Is there a gap in a qubit chain with the moves 0001 ↔ 1000, 0010 ↔ 0100 and 0011 ↔ 0110?

Each site of an infinite chain has the states |0⟩, |1⟩, and H = Σhᵢ, where hᵢ acts on 4 consecutive sites as P₁ + P₂ + P₃ + P₄, with orthogonal projectors on
P₁: 2|0001⟩ + |1000⟩
P₂: 2|0010⟩ − |0100⟩
P₃: |0011⟩ − 2|0110⟩
P₄: |1110⟩
Bound Δ, the infimum of the positive spectrum over all finite defects and domain walls between zero-energy states.

All bounds are rounded outwards (lower ones down, upper ones up). The percentage width comes from the printed bounds, as does the percentage after “at least”, which is rounded down.

The moves conserve the count N(1). Up to period 3, the repeating patterns on which no term acts are 0, 1 and 01.

Upper bounds. H maps a finite defect in such patterns only to other shapes and positions of it, and any positive level among these is at least Δ (z is the Bloch phase per step, tried at ±1). A search of hundreds of defects for low levels gave these examples:
- …000 1 000… only hops, in steps of 1. On it 5H = 10 − 2z − 2z⁻¹ + 2z³ + 2z⁻³. At z = 1 this is 2.
- …111 00 111… and …111 0110 111… form a closed class, which stays in place. On it 5H = [[6,−2], [−2,9]]. Here the lowest level is 1.
- …1010 0101… only hops, in steps of 2. On it 5H = 5 − 2z − 2z⁻¹. At z = 1 this is 1/5.
- …1010 000… reaches more than 1000 shapes. Keeping 3, 10, 40, 200, 1000 of them, always adding the narrowest neighbour (widths up to 3, 5, 6, 8, 11), and minimizing ⟨H²⟩/⟨H⟩, which ignores zero modes, gives Δ ≤ 0.886, 0.312, 0.265, 0.170, 0.140.

On 5 sites, h₁+h₂ splits the strings on which it acts into connected classes:
00001 00010 00100 01000 10000: [[4,0,0,2,0], [0,8,−2,0,2], [0,−2,5,−2,0], [2,0,−2,2,0], [0,2,0,0,1]]/5, characteristic polynomial x(625x⁴ − 2500x³ + 3225x² − 1450x + 116), eigenvalues 0, 0.101, 0.822, 1.18, 1.90
00011 00110 01100 10001 11000: [[5,−2,0,2,0], [−2,5,−2,0,0], [0,−2,4,0,0], [2,0,0,5,2], [0,0,0,2,1]]/5, characteristic polynomial x(25x² − 40x + 11)(25x² − 60x + 31), eigenvalues 0, (4 − √5)/5, (6 − √5)/5, (4 + √5)/5, (6 + √5)/5
00101 01001 (and 3 more with this spectrum): [[4,−2], [−2,1]]/5, eigenvalues 0, 1
01110 (and 3 more with this spectrum): 1

On 7 sites, h₁+h₂+h₃+h₄ has these classes:
0000001 0000010 0000100 0001000 0010000 0100000 1000000: [[4,0,0,2,0,0,0], [0,8,−2,0,2,0,0], [0,−2,9,−2,0,2,0], [2,0,−2,10,−2,0,2], [0,2,0,−2,6,−2,0], [0,0,2,0,−2,2,0], [0,0,0,2,0,0,1]]/5, eigenvalues 0.0826, 0.117, 0.672, 1.06, …
the 21 strings connected to 0000011: eigenvalues 0.0447, 0.0845, 0.124, 0.390, …
the 28 strings connected to 0000111: eigenvalues 0.0288, 0.249, 0.292, 0.516, …
the 13 strings connected to 0001111: eigenvalues 0.230, 0.386, 0.438, 0.675, …
0010101 0100101 0101001 (and 1 more with this spectrum): [[4,−2,0], [−2,5,−2], [0,−2,1]]/5, eigenvalues 0, 3/5, 7/5
0010111 0100111 0101101 (and 1 more with this spectrum): [[4,−2,0], [−2,2,−2], [0,−2,4]]/5, eigenvalues 0, 4/5, 6/5
0011101 0110101 (and 1 more with this spectrum): [[6,−2], [−2,4]]/5, characteristic polynomial 5x² − 10x + 4, eigenvalues (5 − √5)/5, (5 + √5)/5
0011111 0110111 (and 3 more with this spectrum): [[1,−2], [−2,4]]/5, eigenvalues 0, 1
0101110 (and 18 more with this spectrum): 1
1110010 1110100 (and 1 more with this spectrum): [[9,−2], [−2,6]]/5, eigenvalues 1, 2

Lower bounds. Let εₘ be the least nonzero level of m consecutive terms with open ends. Terms more than 3 apart commute, so their products are ≥ 0, and ‖h‖ ≤ 1. Squaring the block and adding its translates, as Knabe did, then gives Δ ≥ (mεₘ − 3²)/(m − 3), which no length below makes positive. More flexibly, a semidefinite program makes Σᵢⱼhᵢhⱼ/(m − |i − j|) − γΣhᵢ/m + Y⊗1 − 1⊗Y ≥ 0 on the block, where Y acts on the excited states of m − 1 terms, within each class of strings that they connect. Over all translates Y cancels and only distant products are missing, so H² ≥ γH and Δ ≥ γ.
m | largest matrix | εₘ ≥ | in the class of | unknowns in Y | γ | seconds
4 | 28 | 0.0288 | 0000111 | 159 | fails (≈ −0.074) | 0.06
5 | 52 | 0.0454 | 00000111 | 803 | 0.0928 | 0.4
6 | 117 | 0.0455 | 000001111 | 3368 | 0.115 | 6
7 | 222 | 0.0466 | 0000001111 | – | not run | 0.1

What mattered at m = 5. Each version of that inequality is limited by a worst block state (uncertified), whose products at distance 0, 1, … add up to about the best γ, in units of its energy. With Y = 0 it has 1, 28, 18, 21, 32% of its energy on successive terms, whereas Y forces equal shares.
version | % of its energy in the leading parts of h | products by distance | γ
Y = 0 | P₁: 49, P₂: 41, P₃: 10, the rest: <1 | 1.000, −0.411, −0.432, −0.855, 0.008 | none
no products beyond distance 3 | P₂: 56, P₁: 41, P₃: 3, the rest: <1 | 1.0000, −0.8343, 0.0488, −0.2017 | 0.0128
full | P₂: 53, P₁: 46, P₃: 1, the rest: <1 | 1.0000, −0.8470, 0.0407, −0.1489, 0.0480 | 0.0928

So 0.115 ≤ Δ ≤ 0.140, a width of 18% of the upper bound. The level ε₇ ≤ 0.0467, with ≈0, 2, 1, 21, 20, 24, 32% of its energy on successive terms, lies at least 59% below Δ: the ends put it inside the bulk gap.